The spinless Salpeter equation for a particle of mass 0.5 in a potential that changes its power

In the continuum in three dimensions (ħ = c = 1), H = √(p² + 0.25) + V(r), with V = 4(1 + r²)^(3/2). Bound the lowest level E for ℓ = 0, 1 and 2. Gaps are relative to the kinetic energy, without the rest mass.

Bounds are rounded outwards (lower ones down, upper ones up). Gaps and other percentages come from the printed numbers.

Two local substitutes for the root give lower bounds. One is Herbst's inequality, which in the sector ℓ is |p| ≥ C/r with C = 2Γ(ℓ/2 + 1)²/Γ(ℓ/2 + ½)². It's applied after √(p² + 0.25) ≥ s|p| + 0.5√(1 − s²) for any s in [0, 1]. The other uses that the square root is operator monotone: for any φ(r), 0.25 + p² ≥ M = 0.25 + φ′ + (2ℓ + 2)φ/r − φ², so H ≥ V + √M if M ≥ 0. From above, the root lies below each tangent (0.25 + p² + μ²)/(2μ), which gives a Schrödinger operator, and Ritz's method can take it exactly in momentum space. All bounds are proved in interval arithmetic. Brackets show the gap to the best bound on the other side.

For ℓ = 0, where the kinetic energy is about 2.55 (uncertified):
- With C = 2/π and s = 0.97, V + 0.97C/r ≥ 6.517, with its minimum at r ≈ 0.36, and the mass adds about 0.122, so E ≥ 6.63 (70%).
- φ = 1.7r/(0.25 + r²) gives M = 0.25 + 5.1/(0.25 + r²) − 6.29r²/(0.25 + r²)² and E ≥ 7.57 (33%), tightest at r ≈ 0.43.
- φ = 1.88r/(0.25 + r²) − 0.127r/(0.04 + r²) gives M = 0.25 − 0.381/(0.04 + r²) + 5.64/(0.25 + r²) + 0.237871r²/(0.04 + r²)² + 0.47752r²/((0.04 + r²)(0.25 + r²)) − 7.2944r²/(0.25 + r²)² and E ≥ 7.64 (31%), tightest at r ≈ 0 and 0.43.
- The best φ solves a Klein–Gordon problem: a validated node count shows 0.25 + p² ≥ max(7.95 − V, 0)², so E ≥ 7.95 (19%).
- The nonrelativistic tangent μ = 0.5 adds 0.5 to the level of p² + V, at most 12.026, so E ≤ 12.53 (180%).
- The tangent μ = 3.2 adds about 1.639 to the level of p²/6.4 + V, at most 7.030, so E ≤ 8.67 (28%).
- The radial function e^(−3.8r) has ⟨V⟩ ≈ 5.390 and ⟨p²⟩ = 14.44, so Jensen's inequality would put its kinetic term below 3.833. Its momentum density, ∝ p²/(p² + 14.44)⁴, gives about 3.279, so E ≤ 8.67 (28%).
- Polynomials of 4, 6 and 8 terms times e^(−8r) give E ≤ 8.4254, 8.4237 and 8.4233 (1.5 s).
So 7.95 ≤ E ≤ 8.4233, a gap of 19%. The last Ritz step gained under 0.1% of that.

For ℓ = 1, where the kinetic energy is about 3.86 (uncertified):
- With C = π/2 and s = 0.99, V + 0.99C/r ≥ 8.697, with its minimum at r ≈ 0.49, and the mass adds about 0.071, so E ≥ 8.76 (41%).
- φ = 3.5r/(0.25 + r²) gives M = 0.25 + 17.5/(0.25 + r²) − 19.25r²/(0.25 + r²)² and E ≥ 9.52 (21%), tightest at r ≈ 0.56.
- φ = 3.6r/(0.25 + r²) − 8r e^(−5r) gives M = 0.25 + 18/(0.25 + r²) − 20.16r²/(0.25 + r²)² − 40e^(−5r) + 40r e^(−5r) + 57.6r²e^(−5r)/(0.25 + r²) − 64r²e^(−10r) and E ≥ 9.63 (19%), tightest at r ≈ 0 and 0.55.
- The best φ gives E ≥ 10.10 (6.3%).
- The nonrelativistic tangent μ = 0.5 adds 0.5 to the level of p² + V, at most 17.715, so E ≤ 18.22 (210%).
- The tangent μ = 4.5 adds about 2.278 to the level of p²/9 + V, at most 8.286, so E ≤ 10.57 (12%).
- The radial function r e^(−5r) has ⟨V⟩ ≈ 6.025 and ⟨p²⟩ = 25, so Jensen's inequality would put its kinetic term below 5.025. Its momentum density, ∝ p⁴/(p² + 25)⁶, gives about 4.561, so E ≤ 10.59 (13%).
- Polynomials of 4, 6 and 8 terms times r e^(−10r) give E ≤ 10.3456, 10.3451 and 10.3447 (1.4 s).
So 10.10 ≤ E ≤ 10.3447, a gap of 6.3%. The last Ritz step gained 0.16% of that.

For ℓ = 2, where the kinetic energy is about 5.03 (uncertified):
- With C = 8/π and s = 1, V + C/r ≥ 10.567, with its minimum at r ≈ 0.57, so E ≥ 10.56 (29%).
- φ = 5r/(0.25 + r²) gives M = 0.25 + 35/(0.25 + r²) − 35r²/(0.25 + r²)² and E ≥ 11.20 (17%), tightest at r ≈ 0.63.
- φ = 3r/(0.25 + r²) + 4r e^(−r) gives M = 0.25 + 21/(0.25 + r²) + 28e^(−r) − 4r e^(−r) − 15r²/(0.25 + r²)² − 24r²e^(−r)/(0.25 + r²) − 16r²e^(−2r) and E ≥ 11.31 (14%), tightest at r ≈ 0.59.
- The best φ gives E ≥ 11.89 (2.9%).
- The nonrelativistic tangent μ = 0.5 adds 0.5 to the level of p² + V, at most 23.625, so E ≤ 24.13 (243%).
- The tangent μ = 5.7 adds about 2.872 to the level of p²/11.4 + V, at most 9.363, so E ≤ 12.24 (7.0%).
- The radial function r² e^(−6.1r) has ⟨V⟩ ≈ 6.562 and ⟨p²⟩ = 37.21, so Jensen's inequality would put its kinetic term below 6.121. Its momentum density, ∝ p⁶/(p² + 37.21)⁸, gives about 5.706, so E ≤ 12.27 (7.6%).
- Polynomials of 4, 6 and 8 terms times r² e^(−12r) give E ≤ 12.0397, 12.0347 and 12.0345 (1.5 s).
So 11.89 ≤ E ≤ 12.0345, a gap of 2.9%. The last Ritz step gained 0.14% of that.

The step from ℓ = 0 to ℓ = 1 is therefore between 1.67 and 2.40.